Seven particles with softened gravity: the lowest level of each permutation symmetry

Seven particles of equal mass move in the three-dimensional continuum at zero total momentum, with H = Σpᵢ²/2m + Σv(rᵢⱼ) over 21 pairs and v(r) = −erf(0.25r)/r. Units are ħ = m = 1. Functions of their positions are sorted by Young diagrams, from the symmetric [7] to the antisymmetric [1,1,1,1,1,1,1]. Bound the bottom E of the spectrum for each diagram. Which orderings follow?

Bounds and ranges are rounded outwards (lower ends down, upper ends up). Gaps come from the printed numbers.

Pairs. At zero total momentum H is the sum over pairs of ap² + v with a = 2/7 (Hall–Post), so an even pair is above that operator's lowest even level, and an odd pair above its lowest odd one (0 if there is none). These are at least −0.1790 and −0.1245. On average, even pairs outnumber odd ones by the diagram's content, Σ(column − row).
Stars. H is also half the sum, over each choice of a central particle, of the others moving independently around it in ap² + v with a = 1/6 (Lévy-Leblond). They must fill its levels as if each column of the diagram were one kind of fermion. Let Fₙ be the sum of the lowest n states; labels such as 1p count the levels within a partial wave. A column of length n then contributes [(7 − n)Fₙ + nFₙ₋₁]/2. The lowest states are at or above −0.1999 (1s), −0.1533 (1p ×3), −0.1217 (2s) and −0.1138 (1d ×5).
diagram | content | even, odd pairs | pairs: E ≥
[7] | 21 | 21, 0 | −3.759
[6,1] | 14 | 17.5, 3.5 | −3.569
[5,2] | 9 | 15, 6 | −3.432
[5,1,1] | 7 | 14, 7 | −3.378
[4,3] | 6 | 13.5, 7.5 | −3.351
[4,2,1] | 3 | 12, 9 | −3.269
[4,1,1,1] | 0 | 10.5, 10.5 | −3.187
[3,3,1] | 1 | 11, 10 | −3.214
[3,2,2] | −1 | 10, 11 | −3.160
[3,2,1,1] | −3 | 9, 12 | −3.105
[3,1,1,1,1] | −7 | 7, 14 | −2.996
[2,2,2,1] | −6 | 7.5, 13.5 | −3.024
[2,2,1,1,1] | −9 | 6, 15 | −2.942
[2,1,1,1,1,1] | −14 | 3.5, 17.5 | −2.806
[1,1,1,1,1,1,1] | −21 | 0, 21 | −2.615
Stars beat pairs for none of these; for [1,1,1,1,1,1,1] they give 3.5 F₆ ≥ −3.134.

Upper bounds come from one determinant for each column, a product that has exactly that symmetry because the columns fill nested sets of oscillator orbitals, the lowest being exp(−r²/2s), filled in the order x, y, z, xx, xy, xz, yy, …. With Q quanta, their internal kinetic energy is (Q + 9)/2s, and their potential energy is a sum of Talmi integrals Iₖ, the means of v in the densities r²ᵏ exp(−r²/2s). As v is concave in r², any tangent α + λr² lies above it, and that solvable problem bounds E from the same side (envelope theory). The gap to the best lower bound is relative to the size of the lower bound.
diagram | Q | ⟨V⟩ | s | E ≤ | envelope: E ≤ | gap
[7] | 0 | 21I₀ | 5.02 | −3.747 | −3.607 | 0.32%
[6,1] | 1 | (35/2)I₀ + (7/2)I₁ | 5.25 | −3.549 | −3.384 | 0.56%
[5,2] | 2 | (59/4)I₀ + (11/2)I₁ + (3/4)I₂ | 5.48 | −3.359 | −3.169 | 2.1%
[5,1,1] | 2 | 14I₀ + 7I₁ | 5.46 | −3.353 | −3.169 | 0.74%
[4,3] | 3 | (51/4)I₀ + 6I₁ + (9/4)I₂ | 5.74 | −3.177 | −2.961 | 5.2%
[4,2,1] | 3 | (23/2)I₀ + (17/2)I₁ + I₂ | 5.7 | −3.167 | −2.961 | 3.1%
[4,1,1,1] | 3 | (21/2)I₀ + (21/2)I₁ | 5.67 | −3.160 | −2.961 | 0.85%
[3,3,1] | 4 | (39/4)I₀ + (17/2)I₁ + (11/4)I₂ | 5.96 | −2.989 | −2.761 | 7.0%
[3,2,2] | 4 | 9I₀ + 10I₁ + 2I₂ | 5.94 | −2.984 | −2.761 | 5.6%
[3,2,1,1] | 4 | (33/4)I₀ + (23/2)I₁ + (5/4)I₂ | 5.91 | −2.978 | −2.761 | 4.1%
[3,1,1,1,1] | 5 | (27/4)I₀ + (109/8)I₁ − 2I₂ + (21/8)I₃ | 6.23 | −2.818 | −2.569 | 5.9%
[2,2,2,1] | 5 | 6I₀ + (25/2)I₁ + (5/2)I₂ | 6.16 | −2.798 | −2.569 | 7.5%
[2,2,1,1,1] | 6 | (81/16)I₀ + (231/16)I₁ − (33/16)I₂ + (57/16)I₃ | 6.51 | −2.651 | −2.385 | 9.9%
[2,1,1,1,1,1] | 7 | (25/8)I₀ + (67/4)I₁ − (35/8)I₂ + (11/2)I₃ | 6.81 | −2.491 | −2.210 | 11%
[1,1,1,1,1,1,1] | 9 | (157/8)I₁ − (31/4)I₂ + (73/8)I₃ | 7.48 | −2.182 | −1.886 | 17%

What follows. The bounds order 82 of the 105 pairs of diagrams, through chains of these steps: [7] is below [6,1]; [6,1] is below [5,2] and [5,1,1]; [5,2] and [5,1,1] are below [4,3], [4,2,1], [4,1,1,1] and [3,3,1]; [4,3] and [4,2,1] are below [3,2,2], [3,2,1,1], [3,1,1,1,1] and [2,2,2,1]; [4,1,1,1] is below [3,2,1,1], [3,1,1,1,1] and [2,2,2,1]; [3,3,1], [3,2,2] and [3,2,1,1] are below [2,2,1,1,1] and [2,1,1,1,1,1]; and more. Among them is [5,1,1] < [4,3], where neither diagram comes from the other by moving boxes downwards. The step from [7] to [6,1] costs between 0.178 and 0.210.